A spin-3 Bose gas with collision energies 6, 0, 1, 7: bounds for all particle numbers

N bosons of spin f = 3 share one spatial mode, so each has 7 states. With n_F the number of pairs of total spin F = 0, 2, 4, 6,
H = 6 n₀ + n₄ + 7 n₆.
Bound the ground-state energy E_N for every N, and the energy per pair e = lim 2E_N/N².

Bounds are rounded outwards (lower ones down, upper ones up). Gaps and percentages come from the printed numbers.

The energy per pair is linear in the fractions x_F of pairs with each F, and any condensate bounds it from above. In one Zeeman state the x_F are squared Clebsch–Gordan coefficients, and the energies are about 7 for |3⟩, 4.273 for |2⟩, 3.442 for |1⟩ and 4.121 for |0⟩. The lowest has x = (0, 2/7, 20/77, 5/11). Among all superpositions of two Zeeman states, the following have the two lowest interior minima. The state √p |3⟩ + √(1 − p) |−1⟩ has 7 p² + (265/77) (1 − p)² + (520/231) p(1 − p), which is at most 2.7867 at p = 0.283. The state √p |3⟩ + √(1 − p) |−2⟩ has 7 p² + (47/11) (1 − p)² + (229/231) p(1 − p), which is 253259/87780 ≤ 2.8852 at p = 349/950. Varying all 7 amplitudes gives e ≤ 2.7665, with x ≈ (0.0004, 0.2384, 0.4274, 0.3338).

For k = 1, …, 6, the rank-k multipole's square, N + 2 Σ R_k(F) n_F with the 6j symbol R_k(F) = 7{3 3 F; 3 3 k}, isn't negative. So G_k = Σ R_k(F) x_F ≥ −1/(N − 1), which tends to 0. Minimizing over the x_F under such conditions bounds e from below. Start from e ≥ 0 at x₂ = 1, and each time impose the violated one that gains most.
1. G₁ = (−12 x₀ − 9 x₂ − 2 x₄ + 9 x₆)/12 is −0.75 there. Imposing G₁ ≥ 0 gives e ≥ 2.0909, at x₄ = 9/11 and x₆ = 2/11. In its place, G₄ (which was −0.50) would give 0.5051.
2. G₂ = (60 x₀ + 19 x₂ − 30 x₄ + 25 x₆)/60 is −1/3 there. Imposing G₂ ≥ 0 gives e ≥ 2.7619, at x₂ = 5/21, x₄ = 3/7 and x₆ = 1/3.
All 6 now hold. As Σ x_F = 1,
6 x₀ + x₄ + 7 x₆ = 58/21 + (349/77) G₁ + (155/77) G₂ + (190/33) x₀,
so for every N, (58/21) N(N − 1) − (72/11) N ≤ 2E_N ≤ 2.7665 N(N − 1).

Unrounded, the best condensate has G₁ ≈ 0, G₂ ≈ 0.0012, G₃ ≈ 0.17, G₄ ≈ 0.11, G₅ ≈ 0.21, G₆ ≈ 0.12. With its energy rounded up to 2.7665, the excess of 0.0046 over 2.7619 comes from the certificate's terms (multiplier times value in the unrounded state), led by (155/77)·0.00125 for G₂ (55%) and (190/33)·0.000361 for x₀ (45%).

Any q of the bosons have at least the q-particle ground energy, so that energy per pair also bounds e. It can be taken for the plain H, or after subtracting the best multiples of the G_k.
q | levels | e ≥, plain | e ≥, with G_k | gap | time
2 | 4 | 0.0000 | 2.7619 | 0.45% | <1 ms
3 | 8 | 0.4761 | 2.7619 | 0.45% | 0.1 s
4 | 18 | 0.8914 | 2.7619 | 0.45% | 90 ms
6 | 58 | 1.8161 | 2.7619 | 0.45% | 0.1 s
8 | 151 | 2.0015 | 2.7619 | 0.45% | 0.2 s
12 | 676 | 2.2918 | 2.7619 | 0.45% | 1 s
Gaps are shares of 53/14 − 2.7665, the gain over the mean pair energy. So 2.7619 ≤ e ≤ 2.7665. With the energy capped at that upper bound, the linear program proves that the optimal condensate has x₀ ≤ 0.001 and a spin per boson, √(12 G₁), of at most 0.12.

At finite N, the bounds on E_N are:
N | ≥ (same certificate) | ≥ (linear program at this N) | ≤ (diagonalization) | ≤ (condensate)
8 | 51.1 | 51.1 | 56.1 | 77.5
9 | 69.9 | 69.9 | 77.7 | 99.6
12 | 143.0 | 143.0 | 151.3 | 182.6
16 | 279.0 | 279.0 | 290.8 | 332.0
24 | 683.7 | 683.7 | 702.0 | 763.6